Energy bounds for the spin-1 Heisenberg chain with bonds from the substitution A → AAB, B → AAA

An infinite chain has spins Sₙ of length 1 (ħ = 1). A bond of type A adds −2 Sₙ·Sₙ₊₁ to H, and one of type B adds Sₙ·Sₙ₊₁. Each site adds 0.5 (Sᶻₙ)². The letters are those of the infinite word that A → AAB, B → AAA generates. Bound the ground-state energy per site, e.

Bounds are rounded outwards (lower ones down, upper ones up). Gaps come from the printed bounds.

The word begins AABAABAAAAABAABAAAAABAAB. The letter counts transform by [[2, 3], [1, 0]], with leading eigenvalue 3, so A and B have frequencies 3/4 and 1/4. Counting longer words in the substituted ones gives theirs likewise. Share each term equally among the windows of three spins that hold it. H is the sum of the windows' operators, so e is at least the mean of their lowest levels.

bonds | frequency | operator | lowest level
AA | 1/2 | −S₁·S₂ − S₂·S₃ + (1/6) (Sᶻ₁)² + (1/6) (Sᶻ₂)² + (1/6) (Sᶻ₃)² | −1.8099
AB | 1/4 | −S₁·S₂ + 0.5 S₂·S₃ + (1/6) (Sᶻ₁)² + (1/6) (Sᶻ₂)² + (1/6) (Sᶻ₃)² | −1.5632
BA | 1/4 | 0.5 S₁·S₂ − S₂·S₃ + (1/6) (Sᶻ₁)² + (1/6) (Sᶻ₂)² + (1/6) (Sᶻ₃)² | −1.5632

So e ≥ −1.6866.

On four spins equal shares give −1.6506. Shares may depend on the word, if they still add up along the chain. These optimized and rounded ones do better:

bonds | frequency | operator | lowest level
AAA | 1/4 | −0.2 S₁·S₂ − 1.6 S₂·S₃ − 0.2 S₃·S₄ − 0.05 (Sᶻ₁)² + 0.3 (Sᶻ₂)² + 0.3 (Sᶻ₃)² − 0.05 (Sᶻ₄)² | −1.8036
AAB | 1/4 | −0.2 S₁·S₂ − 0.45 S₂·S₃ + 0.1 S₃·S₄ − 0.05 (Sᶻ₁)² + 0.1 (Sᶻ₂)² + 0.1 (Sᶻ₃)² + 0.05 (Sᶻ₄)² | −0.7004
ABA | 1/4 | −1.35 S₁·S₂ + 0.8 S₂·S₃ − 1.35 S₃·S₄ + 0.15 (Sᶻ₁)² + 0.4 (Sᶻ₂)² + 0.4 (Sᶻ₃)² + 0.15 (Sᶻ₄)² | −3.3436
BAA | 1/4 | 0.1 S₁·S₂ − 0.45 S₂·S₃ − 0.2 S₃·S₄ + 0.05 (Sᶻ₁)² + 0.1 (Sᶻ₂)² + 0.1 (Sᶻ₃)² − 0.05 (Sᶻ₄)² | −0.7004

So e ≥ −1.6370.

From above, cut the chain into blocks in symmetrized ground states, so that cut bonds average to zero. For example, open blocks have ground energies −1.702 for A, −1.414 for B, −5.201 for AAA, −4.619 for AAB and −4.553 for ABA. Optimized cuts give e ≤ −0.814 for blocks of up to 2 spins, −1.195 for 4, −1.371 for 6, −1.393 for 8 and −1.457 for 10. With up to six, the main blocks are AABAA (55% of the spins), AAAAA (39%) and AA (6%). After 6 substitutions A and B become blocks of 729 and 729 spins that tile the chain with the frequencies of A and B. On them, matrix-product states of bond dimension 16 have energies of at most −1153.18 and −1153.18, so the mean energy over the mean length gives e ≤ −1.581.

In the optimized lower bounds below, each window may pass to the next any operator on their common spins, which can beat the shares printed above. A gap is the distance to −1.581, as a fraction of that bound's depth below the infinite-temperature energy of 1/3.

spins | words | equal shares | gap | optimized | gap | time
3 | 3 | −1.6866 | 5.5% | −1.672 | 4.8% | 0.2 s
4 | 4 | −1.6506 | 3.6% | −1.634 | 2.8% | 0.4 s
5 | 6 | −1.635 | 2.8% | −1.615 | 1.8% | 5 s

Hence −1.615 ≤ e ≤ −1.581. The lower bound comes from the optimized windows of five spins in this table, by a separate certificate that is not printed.